Building the Kantorovich potential of three electrons on 9 sites of a square lattice

A finite lattice model has three electrons, at most one per site. The sites are A (1,0), B (2,0), C (0,1), D (1,1), E (2,1), F (0,2), G (1,2), H (0,3), J (1,3):

    A B
  C D E
  F G
  H J

The Coulomb pair energy 36/r is rounded to w = 36, 25, 18, 16, 13, 12, 11, 10 at squared distances r² = 1, 2, 4, 5, 8, 9, 10, 13. The mean occupations are ρ = A 0.3, B 0.2, C 0.4, D 0.5, E 0.3, F 0.4, G 0.5, H 0.2, J 0.2. A plan is a mixture of configurations (lists of occupied sites) with these means, and V is the least mean repulsion of any plan. No quantum state with these occupations has less.

The pair energies are
   B  C  D  E  F  G  H  J
A 36 25 36 25 16 18 11 12
B    16 25 36 13 16 10 11
C       36 18 36 25 18 16
D          36 25 36 16 18
E             16 25 13 16
F                36 36 25
G                   25 36
H                      36

Given any potential u on the sites, call a configuration's repulsion minus its sum of u its net energy. If c is the lowest of the 84 net energies, averaging gives V ≥ c + Σ u_i ρ_i. Start from the potential of ρ less the one unit of charge nearest the site (its own first), rounded: u = A 38, B 31, C 46, D 58, E 39, F 48, G 53, H 32, J 34. The lowest is BDF, with c = 63 − 31 − 58 − 48 = −74, so V ≥ −74 + 135.6 = 61.6.

If every lowest configuration has at most k electrons in a set S, but ρ(S) > k, raising u on S by δ gains δ(ρ(S) − k), until a fuller configuration ties. Each step scans many sets for an S with a large gain. It lists the configurations that are lowest, then one that ties with them soonest and its present net energy.
1. S = ADEG has ρ = 1.6 but gets 1 from BDF. CEG has 2 there, at 68 − 46 − 39 − 53 = −70, so δ = 4. Now u = (42, 31, 46, 62, 43, 48, 57, 32, 34), c = −78, V ≥ 64.
2. S = ADEJ has ρ = 1.3 but gets 1 from BDF, CEG. AEF has 2 there, at 57 − 42 − 43 − 48 = −76, so δ = 2. Now u = (44, 31, 46, 64, 45, 48, 57, 32, 36), c = −80, V ≥ 64.6.
3. S = ACDH has ρ = 1.4 but gets 1 from AEF, BDF, CEG, DEF, DFJ. ACG has 2 there, at 68 − 44 − 46 − 57 = −79, so δ = 1. Now u = (45, 31, 47, 65, 45, 48, 57, 33, 36), c = −81, V ≥ 65.
4. S = CDH has ρ = 1.1 but gets at most 1 from ACG, ADF, AEF, AGH, BDF, CEG, DEF, DFJ. ADH has 2 there, at 63 − 45 − 65 − 33 = −80, so δ = 1. Now u = (45, 31, 48, 66, 45, 48, 57, 34, 36), c = −82, V ≥ 65.1.

The lowest configurations can now be mixed into ρ, and such a plan attains the bound:
probability | configuration | repulsion | sum of u
0.3 | CEG | 18 + 25 + 25 = 68 | 150
0.2 | BDF | 25 + 13 + 25 = 63 | 145
0.2 | DFJ | 25 + 18 + 25 = 68 | 150
0.1 | ACG | 25 + 18 + 25 = 68 | 150
0.1 | ADH | 36 + 11 + 16 = 63 | 145
0.1 | AGH | 18 + 11 + 25 = 54 | 136
Hence V = 0.3·68 + 0.2·63 + 0.2·68 + 0.1·68 + 0.1·63 + 0.1·54 = 65.1, which is 35.8 below the mean field, Σ_{i<j} w_ij ρ_i ρ_j = 100.9. Relative to that 35.8, the gap was 9.8% initially, 3.1% after step 1, 1.4% after step 2 and 0.28% after step 3.

An error in the potential leaves the bound valid, at this price:
change | a lowest configuration | change in c | change in Σ u_i ρ_i | loss
u_D + 5 | ADF | −5 | 2.5 | 2.5
u_D − 5 | ACG | 0 | −2.5 | 2.5
u_C + 5 | ACG | −5 | 2 | 3
u_C − 5 | ADF | 0 | −2 | 2
u_A + 5 | ACG | −5 | 1.5 | 3.5
u_A − 5 | BDF | 0 | −1.5 | 1.5
u_B + 5 | BDF | −5 | 1 | 4
u_B − 5 | ACG | 0 | −1 | 1